The third gap of the optical superlattice 1.5 cos 6x + 0.8 cos 10x

An atom on the infinite line has H = −d²/dx² + V with V = 1.5 cos 6x + 0.8 cos 10x, of period π, in recoil units. Bound the gap between bands 3 and 4.

Bounds are rounded outwards (lower ones down, upper ones up). Percentages, and bounds on the gap for this V, come from the printed numbers.

V is even, so by Floquet theory gap n lies between the levels aₙ and bₙ that grow out of cos nx and sin nx. Here they are a₃ and b₃, of antiperiod π. Adding the amplitudes gives V ≥ v = −2.3.

a₃ is the second level among cos x, cos 3x, cos 5x, …, where
V cos x = 0.75 cos 5x + 0.75 cos 7x + 0.4 cos 9x + 0.4 cos 11x
V cos 3x = 0.75 cos 3x + 0.4 cos 7x + 0.75 cos 9x + 0.4 cos 13x
V cos 5x = 0.75 cos x + 0.4 cos 5x + 0.75 cos 11x + 0.4 cos 15x
Twice the mean of f(H − E)g, for f and g up to cos 5x, is the matrix

  [1 − E, 0, 0.75]
  [0, 9.75 − E, 0]
  [0.75, 0, 25.4 − E]

At E = 9.751 its pivots in Gaussian elimination (exact in sign) are −8.75, −0.00100 and 15.7. As two are negative, min–max gives a₃ < 9.751. On the omitted waves H − E ≥ q² + v − E, where q ≥ 7 is the wave number. So the Schur complement is at least the matrix minus Σ uuᵀ/(q² + v − E), with u each wave's column of couplings. For the lower bound take E = 9.736:

omitted | u | denominator
cos 7x | (0.75, 0.4, 0) | 49 − 2.3 − 9.736 = 36.964
cos 9x | (0.4, 0.75, 0) | 81 − 2.3 − 9.736 = 68.964
cos 11x | (0.4, 0, 0.75) | 121 − 2.3 − 9.736 = 108.964
cos 13x | (0, 0.4, 0) | 169 − 2.3 − 9.736 = 156.964
cos 15x | (0, 0, 0.4) | 225 − 2.3 − 9.736 = 212.964

The entries that change are
(1, 1): −8.736 − 0.5625/36.964 − 0.16/68.964 − 0.16/108.964 ≈ −8.7550059
(1, 2): 0 − 0.3/36.964 − 0.3/68.964 ≈ −0.0124661
(1, 3): 0.75 − 0.3/108.964 ≈ 0.7472468
(2, 2): 0.014 − 0.16/36.964 − 0.5625/68.964 − 0.16/156.964 ≈ 0.0004957
(3, 3): 15.664 − 0.5625/108.964 − 0.16/212.964 ≈ 15.6580864

The pivots become −8.76, 0.000513 and 15.7. As only one is negative, a₃ ≥ 9.736.

b₃ is the second level among sin x, sin 3x, sin 5x, …, where
V sin x = −0.75 sin 5x + 0.75 sin 7x − 0.4 sin 9x + 0.4 sin 11x
V sin 3x = −0.75 sin 3x − 0.4 sin 7x + 0.75 sin 9x + 0.4 sin 13x
V sin 5x = −0.75 sin x − 0.4 sin 5x + 0.75 sin 11x + 0.4 sin 15x
Up to sin 5x the matrix is

  [1 − E, 0, −0.75]
  [0, 8.25 − E, 0]
  [−0.75, 0, 24.6 − E]

At E = 8.251 its pivots are −7.25, −0.00100 and 16.4. As two are negative, b₃ < 8.251. For the lower bound take E = 8.236:

omitted | u | denominator
sin 7x | (0.75, −0.4, 0) | 49 − 2.3 − 8.236 = 38.464
sin 9x | (−0.4, 0.75, 0) | 81 − 2.3 − 8.236 = 70.464
sin 11x | (0.4, 0, 0.75) | 121 − 2.3 − 8.236 = 110.464
sin 13x | (0, 0.4, 0) | 169 − 2.3 − 8.236 = 158.464
sin 15x | (0, 0, 0.4) | 225 − 2.3 − 8.236 = 214.464

The entries that change are
(1, 1): −7.236 − 0.5625/38.464 − 0.16/70.464 − 0.16/110.464 ≈ −7.254343
(1, 2): 0 + 0.3/38.464 + 0.3/70.464 ≈ 0.012057
(1, 3): −0.75 − 0.3/110.464 ≈ −0.752716
(2, 2): 0.014 − 0.16/38.464 − 0.5625/70.464 − 0.16/158.464 ≈ 0.000848
(3, 3): 16.364 − 0.5625/110.464 − 0.16/214.464 ≈ 16.358162

The pivots become −7.25, 0.000868 and 16.4. As only one is negative, b₃ ≥ 8.236.

So 1.485 ≤ a₃ − b₃ ≤ 1.515. With other numbers of waves in each sector:

waves | b₃ | a₃ | uncertainty/gap | time
2 | [8.236, 8.251] | [9.736, 9.751] | 2.0% | 3 ms
3 | [8.236, 8.251] | [9.736, 9.751] | 2.0% | 2 ms
4 | [8.2370, 8.2461] | [9.7368, 9.7460] | 1.2% | 2 ms
5 | [8.2373, 8.2384] | [9.73706, 9.73805] | 0.14% | 2 ms
6 | [8.2373, 8.2384] | [9.73706, 9.73805] | 0.14% | 2 ms
7 | [8.23732968, 8.23733013] | [9.73708032, 9.73708079] | 6.1×10⁻⁵% | 3 ms

The gap therefore lies in [1.49975019, 1.49975111].

Perturbatively, a₃ − b₃ is about twice the amplitude for scattering from wave number −3 to 3. Keeping only forward steps:
−3 → 3: 0.75
Twice that is about 1.50, which is 1.00 times the true value.

Changing one amplitude:

amplitude of cos 10x | a₃ − b₃
−0.8 | [1.49, 1.50]
0 | [1.49, 1.50]
0.4 | [1.49, 1.50]
0.8 | [1.49, 1.50]
1.6 | [1.49, 1.50]
2.4 | [1.49, 1.50]